The Hartree–Fock weight in F₂CH⁺, from energy moments

F₂CH⁺ is planar (yz), with C–H in that order along the twofold axis z. It has C–F = 1.23 Å, C–H = 1.11 Å and ∠FCH = 121°. Ĥ is the Coulomb Hamiltonian of 10 electrons (14 more are frozen) in 9 orbitals: 3b₂² 1b₁² 4b₂² 1a₂² 6a₁² of Hartree–Fock (RHF) in cc-pVDZ, and the 4 virtual combinations closest to the STO-3G space. Its rounded integrals define a finite-basis problem, not the continuum one. Energies are in mEh, with totals counted from E(RHF) = −236.972 Eh. The Fock levels are 3b₂ −1186 (83% on F), 1b₁ −1120 (77% on F), 4b₂ −1024 (100% on F), 1a₂ −1020 (100% on F), 6a₁ −974 (59% on F), 2b₁ −186 (78% on C), 7a₁ 162 (45% on C), 5b₂ 309 (65% on C) and 8a₁ 320 (54% on C). Percentages are uncertified weights of orbitals on sets of like atoms and, below, of vectors in excitations i → a of the RHF determinant (only the largest are listed).

ψ is the lowest of 1374 ¹A₁ states (in C₂v), with energy E₀. Bound w = |⟨Φ|ψ⟩|², for the RHF determinant Φ, from its Lanczos coefficients a_k (diagonal) and b_k, which encode its energy moments, and a sharp floor under the second level. Bounds are rounded outwards. Widths are taken from the printed bounds; other table entries, intermediate steps and diagnostics use unrounded values.

As exceptions, (V/D)², the share of the variance and the share of the slack come from the printed numbers.

The second ¹A₁ level (83% 1b₁ → 2b₁), rounded down, is β = 491. A verified Cholesky factorization of Ĥ − β plus a rank-one term proves that only ψ lies below it (this step needs the whole matrix, and is not timed below). So w is Φ's whole weight below 491. These are the heaviest excitations in ψ, each with the norm V and mean energy D of its part of ĤΦ, and the first-order weight (V/D)² (all uncertified):
excitation | coupling V | energy D | (V/D)² | weight in ψ
3b₂ 1b₁ → 2b₁ 5b₂ | 133 | 1926 | 0.0048 | 0.0049
1b₁ → 2b₁ | 0 | – | 0 | 0.0046
1b₁² → 2b₁² | 90 | 1297 | 0.0048 | 0.0038
4b₂ 1a₂ → 2b₁ 8a₁ | 94 | 1731 | 0.0029 | 0.0031
1a₂ 6a₁ → 2b₁ 5b₂ | 88 | 1526 | 0.0033 | 0.0028

Their V² make up 43% of the variance, b₁² = 314.78². With a₁ = 0, Cantelli's inequality gives w ≥ 491²/(491² + 314.78²) ≈ 0.708. Next, a₂ = 2059.34, so the Ritz values are 1029.67 ∓ √(1029.67² + 314.78²) = −47.04 and 2106.38. As E₀ is below the first, averaging (Ĥ − 2106.38)² in Φ gives w ≤ (314.78² + 2106.38²)/2153.42² ≈ 0.979 (Gauss). For the other side, the pivots of the Lanczos matrix minus β start from d₁ = −491, with d₂ = 2059.34 − 491 + 314.78²/491 = 1770.1. Closing the chain with a* = β + b₂²/d₂ = 491 + 822.56²/1770.1 = 873.2 makes β an eigenvalue, with the levels −70.2, 491 and 2511.7 (Gauss–Radau) and the lowest eigenvector (1, −0.2229, 0.1943). No spectrum with these moments has less weight below β (Chebyshev–Markov–Stieltjes), so w ≥ 1/(1 + 0.2229² + 0.1943²) ≈ 0.919.

Repeating this for 10 steps (17 ms to find a_k and b_k), the lowest levels also enclose E₀ (Lehmann, Ritz). The last column uses the uncertified w = 0.96340:
k | a_k | b_k | d_k | a* | E₀ ≥ | E₀ ≤ | w ≥ | w ≤ | width/(1 − w)
1 | 0 | 315 | −491 | 289 | −201.9 | 0 | 0.708 | 1 | 8.0
2 | 2059 | 823 | 1770 | 873 | −70.2 | −47.0 | 0.919 | 0.979 | 1.6
3 | 3434 | 1747 | 2561 | 1683 | −57.4 | −51.6 | 0.954 | 0.973 | 0.52
4 | 3900 | 2325 | 2216 | 2930 | −55.5 | −53.1 | 0.9604 | 0.9694 | 0.25
5 | 5010 | 2422 | 2080 | 3311 | −54.95 | −53.99 | 0.9623 | 0.9669 | 0.13
6 | 5184 | 2412 | 1874 | 3595 | −54.80 | −54.42 | 0.9630 | 0.9651 | 0.057
7 | 5327 | 2464 | 1732 | 3996 | −54.76 | −54.62 | 0.96322 | 0.96409 | 0.024
8 | 6462 | 2772 | 2467 | 3606 | −54.742 | −54.691 | 0.96332 | 0.96369 | 0.010
9 | 5839 | 2686 | 2233 | 3722 | −54.735 | −54.715 | 0.96336 | 0.96352 | 0.0044
10 | 6240 | 2869 | 2518 | 3761 | −54.7319 | −54.7242 | 0.963388 | 0.963454 | 0.0018

At k = 3, 49% of the slack is in the lower bound, whose spectrum puts 0.026 at 491. The true second level has 0.0098, and the heaviest excited levels have 0.0098 at 492 (83% 1b₁ → 2b₁), 0.0020 at 1462 (27% 3b₂ 1a₂ → 2b₁ 7a₁) and 0.0017 at 1602 (20% 4b₂ 1a₂ → 2b₁ 8a₁), uncertified. Lowering β to 218 or 54 would leave w ≥ 0.914 or 0.716. Knowing E₀ = −54.73 would give Eckart's w ≥ 491/545.73 ≈ 0.899, and Gordon's w ≤ 1/(1 + (54.73/314.78)²) ≈ 0.971, and then [0.9577, 0.9668] at k = 2, [0.9622, 0.9648] at k = 3 and [0.96306, 0.96393] at k = 4.

Varying C–F, with new orbitals each time:
C–F | b₁ | a₂ | b₂ | β | w ≥ (Cantelli) | w at k = 2 | w later | heaviest excitation
1.10 Å | 320 | 2324 | 858 | 660 | 0.809 | [0.948, 0.983] | [0.9716, 0.9757] at k = 4 | 0.37% 6a₁² → 7a₁²
1.23 Å | 315 | 2059 | 823 | 491 | 0.708 | [0.919, 0.979] | [0.9623, 0.9669] at k = 5 | 0.49% 3b₂ 1b₁ → 2b₁ 5b₂
1.40 Å | 302 | 1698 | 791 | 318 | 0.524 | [0.842, 0.971] | [0.9384, 0.9423] at k = 7 | 1.2% 1b₁ → 2b₁
1.70 Å | 285 | 1068 | 632 | 103 | 0.115 | [0.504, 0.942] | [0.8495, 0.8532] at k = 12 | 3.6% 1b₁ → 2b₁
2.00 Å | 341 | 699 | 566 | −91 | none | [0.014, 0.859] | [0.6814, 0.6851] at k = 16 | 7.6% 6a₁ 4b₂ → 7a₁ 5b₂

So w falls at each step from 1.10 Å to 2.00 Å.